Intermediate Hamiltonians for a power-law potential

In the continuum in three dimensions, H = −∇² + V(r) (ħ = 1, mass ½), with V(r) = r³. Bound the lowest level E with ℓ = 0 and with ℓ = 1, by splitting off a solvable harmonic Hamiltonian H₀ and projecting the rest on N functions. Errors, in brackets, are relative to the kinetic energy.

Bounds are rounded outwards (lower ones down, upper ones up). Errors come from the printed numbers.

Write H = H₀ + W with W > 0. By Cauchy–Schwarz, W ≥ Σ|i⟩(B⁻¹)ᵢⱼ⟨j| for any N functions, where Bᵢⱼ = ⟨i|1/W|j⟩. Bazley takes H₀'s lowest eigenstates, so the levels are bounded below by those of an N×N matrix, but capped at the first level of H₀ that is left out. Ritz's upper bound uses ⟨i|W|j⟩ in place of B⁻¹. Integrals and eigenvalues are enclosed in interval arithmetic, and errors are measured from the middle of a validated node count's interval. The tables give that matrix's lowest eigenvalue (the lower end of its enclosure), the cap, and the resulting bounds.

For ℓ = 0, 3.45056268 < E < 3.45056270, with a kinetic energy near 2.07, and the next level is between 9.522076 and 9.522077, with a kinetic energy near 5.71. The base potential 1.44r² − 0.5 leaves W = 0.5 − 1.44r² + r³. H₀'s levels begin 3.1, 7.9 and 12.7, and its first two reduced radial functions are r e^(−3r²/5) and (1 − 4r²/5)r e^(−3r²/5). In the first, ⟨1/W⟩ ≈ 7.24887, whose inverse 0.137953 replaces ⟨W⟩ = 5√30/(9√π) − 1.3 ≈ 0.416774. For N = 2, with normalized functions, B ≈ [[7.248867, 2.281927], [2.281927, 2.229601]] and B⁻¹ ≈ [[0.203526, −0.208302], [−0.208302, 0.661701]].
N | matrix's lowest | cap | lower | Ritz | lower, next level
1 | 3.238 | 7.9 | 3.23 (11%) | 3.517 (3.2%) | 7.90 (28%)
2 | 3.295 | 12.7 | 3.29 (7.8%) | 3.4575 (0.34%) | 8.56 (17%)
3 | 3.4177 | 17.5 | 3.417 (1.6%) | 3.4536 (0.15%) | 9.36 (2.8%)
4 | 3.44819 | 22.3 | 3.4481 (0.12%) | 3.45087 (0.015%) | 9.38 (2.5%)
6 | 3.45052099 | 31.9 | 3.450520 (0.0021%) | 3.45056315 (0.000022%) | 9.5187 (0.059%)

Lowering the base to 1.44r² − 7.7 makes W more nearly constant, but lowers the caps. In its lowest state, ⟨1/W⟩ ≈ 0.13224322, whose inverse 7.56182 replaces ⟨W⟩ = 5.9 + 5√30/(9√π) ≈ 7.61677. For N = 2, with normalized functions, B ≈ [[0.1322432, 0.007988106], [0.007988106, 0.1114949]] and B⁻¹ ≈ [[7.59469, −0.544125], [−0.544125, 9.00800]].
N | matrix's lowest | cap | lower | Ritz | lower, next level
1 | 3.4618 | 0.7 | 0.70 (133%) | 3.517 (3.2%) | 0.70 (155%)
2 | 3.44740 | 5.5 | 3.4474 (0.15%) | 3.4575 (0.34%) | 5.50 (70%)
3 | 3.44862 | 10.3 | 3.4486 (0.095%) | 3.4536 (0.15%) | 9.5156 (0.11%)
4 | 3.450312 | 15.1 | 3.45031 (0.012%) | 3.45087 (0.015%) | 9.5159 (0.11%)
6 | 3.45056106 | 24.7 | 3.4505610 (0.000082%) | 3.45056315 (0.000022%) | 9.52161 (0.0082%)
The cap sets the lower bound on E at N = 1.
The lowered base gives the better lower bound on E at N = 2, 3, 4 and 6.

For ℓ = 1, 6.19185411 < E < 6.19185412, with a kinetic energy near 3.72, and the next level is between 12.75836 and 12.75837, with a kinetic energy near 7.66. With the base 1.44r² − 0.5, H₀'s levels begin 5.5, 10.3 and 15.1, and its first two reduced radial functions are r²e^(−3r²/5) and (1 − 12r²/25)r²e^(−3r²/5). In the first, ⟨1/W⟩ ≈ 5.38568, whose inverse 0.185678 replaces ⟨W⟩ = 10√30/(9√π) − 5/2 ≈ 0.933548. For N = 2, with normalized functions, B ≈ [[5.385681, 3.763653], [3.763653, 3.673856]] and B⁻¹ ≈ [[0.653579, −0.669554], [−0.669554, 0.958113]].
N | matrix's lowest | cap | lower | Ritz | lower, next level
1 | 5.686 | 10.3 | 5.68 (14%) | 6.44 (6.7%) | 10.30 (32%)
2 | 6.067 | 15.1 | 6.06 (3.5%) | 6.1961 (0.11%) | 11.34 (19%)
3 | 6.1346 | 19.9 | 6.134 (1.6%) | 6.1961 (0.11%) | 12.58 (2.3%)
4 | 6.18456 | 24.7 | 6.1845 (0.20%) | 6.19276 (0.024%) | 12.60 (2.1%)
6 | 6.1918246 | 34.3 | 6.191824 (0.00081%) | 6.1918563 (0.000059%) | 12.7489 (0.12%)

Lowering the base to 1.44r² − 7.7 makes W more nearly constant, but lowers the caps. In its lowest state, ⟨1/W⟩ ≈ 0.125721, whose inverse 7.95412 replaces ⟨W⟩ = 4.7 + 10√30/(9√π) ≈ 8.13355. For N = 2, with normalized functions, B ≈ [[0.1257210, 0.01518494], [0.01518494, 0.1021365]] and B⁻¹ ≈ [[8.09957, −1.20419], [−1.20419, 9.96985]].
N | matrix's lowest | cap | lower | Ritz | lower, next level
1 | 6.2541 | 3.1 | 3.10 (83%) | 6.44 (6.7%) | 3.10 (126%)
2 | 6.18883 | 7.9 | 6.1888 (0.082%) | 6.1961 (0.11%) | 7.90 (63%)
3 | 6.18891 | 12.7 | 6.1889 (0.079%) | 6.1961 (0.11%) | 12.700 (0.76%)
4 | 6.191115 | 17.5 | 6.19111 (0.020%) | 6.19276 (0.024%) | 12.7528 (0.073%)
6 | 6.19185188 | 27.1 | 6.1918518 (0.000062%) | 6.1918563 (0.000059%) | 12.7571 (0.017%)
The cap sets the lower bound on E at N = 1.
The lowered base gives the better lower bound on E at N = 2, 3, 4 and 6.